A Delsarte–Yudin test of the tensor product of simplices with 3 and 5 vertices as a ground state of 1/r³ on S⁷

N = 15 classical particles lie on the unit sphere in ℝ⁸, and r is the chord between two. The energy E sums 1/r³ over all 105 pairs, and E₀ is its minimum. The candidate is the tensor products of unit vectors to the vertices of regular simplices of 3 and 5 points.

Bounds are rounded outwards (lower ones down, upper ones up). Unlike other decimals, differences from a bound (also as percentages) use its printed value.

Inner products multiply. Changing a factor contributes −1/2 and −1/4 respectively, in 2 and 4 ways.

With t = x·y = 1 − r²/2, a pair has f(t) = 1/(2 − 2t)^(3/2). The zonal polynomials of S⁷ are P₁ = t, P₂ = (8t² − 1)/7, P₃ = (10t³ − 3t)/7, P₄ = (40t⁴ − 20t² + 1)/21, P₅ = (56t⁵ − 40t³ + 5t)/21, … Decimals are calculated from unrounded values, and then rounded.
t | partners n | f | P₂ | P₃ | P₄ | P₅
−1/2 | 2 | 0.19245 | 1/7 | 1/28 | −1/14 | 1/28
−1/4 | 4 | 0.252982 | −1/14 | 19/224 | −1/224 | −29/896
1/8 | 8 | 0.431959 | −1/8 | −13/256 | 17/512 | 107/4096
So E/N = ½ Σ n f = 2.42625. The candidate's structure factors S_k = 1 + Σ n P_k are S₁ = 0, S₂ = 0, S₃ = 225/224, S₄ = 495/448, S₅ = 4125/3584, so it's a 2-design. Any configuration's S_k are sums of squares, and for h = Σ c_k P_k,
2E/N = 15c₀ − h(1) + Σ n (f − h) + Σ_(k≥1) c_k S_k.
A bound needs h ≤ f and c₁, c₂, … ≥ 0.

Interpolating f at its own −1/2, −1/2, −1/4, −1/4, 1/8, 1/8 gives Newton coefficients 0.19245, 0.19245, 0.198714, 0.188348, 0.255143, 0.331314, and h = 0.463857 + 0.805443 P₁ + 0.897116 P₂ + 0.710351 P₃ + 0.373118 P₄ + 0.124243 P₅. It proves E₀/N ≥ 1.7918, and misses the candidate by (c₃S₃ + c₄S₄ + c₅S₅)/2 ≈ 0.634.

In an ideal 2-design, the 14 partners would have Σt = −1, Σt² = 7/8. Radau quadrature puts them at −1 and the root of 104t + 1, that is at −1, −0.0096, with weights 0.87, 13.13. Let h touch f nearby. The divided differences of f at −1, 0, 0 are
order 0: 0.125, 0.353553, 0.353553
order 1: 0.228553, 0.53033
order 2: 0.301777
Newton's products expand as
t + 1 = 1 + P₁
(t + 1)t = 1/8 + P₁ + (7/8) P₂
So h = 0.391275 + 0.53033 P₁ + 0.264055 P₂. The slack f − h = (t + 1)t² f⁽³⁾(ξ)/6 is nonnegative, like every derivative of f. Hence E₀/N ≥ (15c₀ − h(1))/2 ≈ (15 × 0.391275 − 1.18566)/2, and
2.3417 ≤ E₀/N ≤ 2.4263.

These bounds differ by 0.0846, which is 7.1% of the 1.20 saved over random positions. Of the slack, 33.9% comes from t = −1/2, 31.1% from t = −1/4 and 35.0% from t = 1/8. The candidate is not a ground state: numerical descent reaches a verified E/N ≤ 2.3513, which is below the candidate's E/N by 0.0750, or 89% of the gap. So 2.3417 ≤ E₀/N ≤ 2.3513.

Lower degrees give 2.23 (degree 1, contacts at −0.071).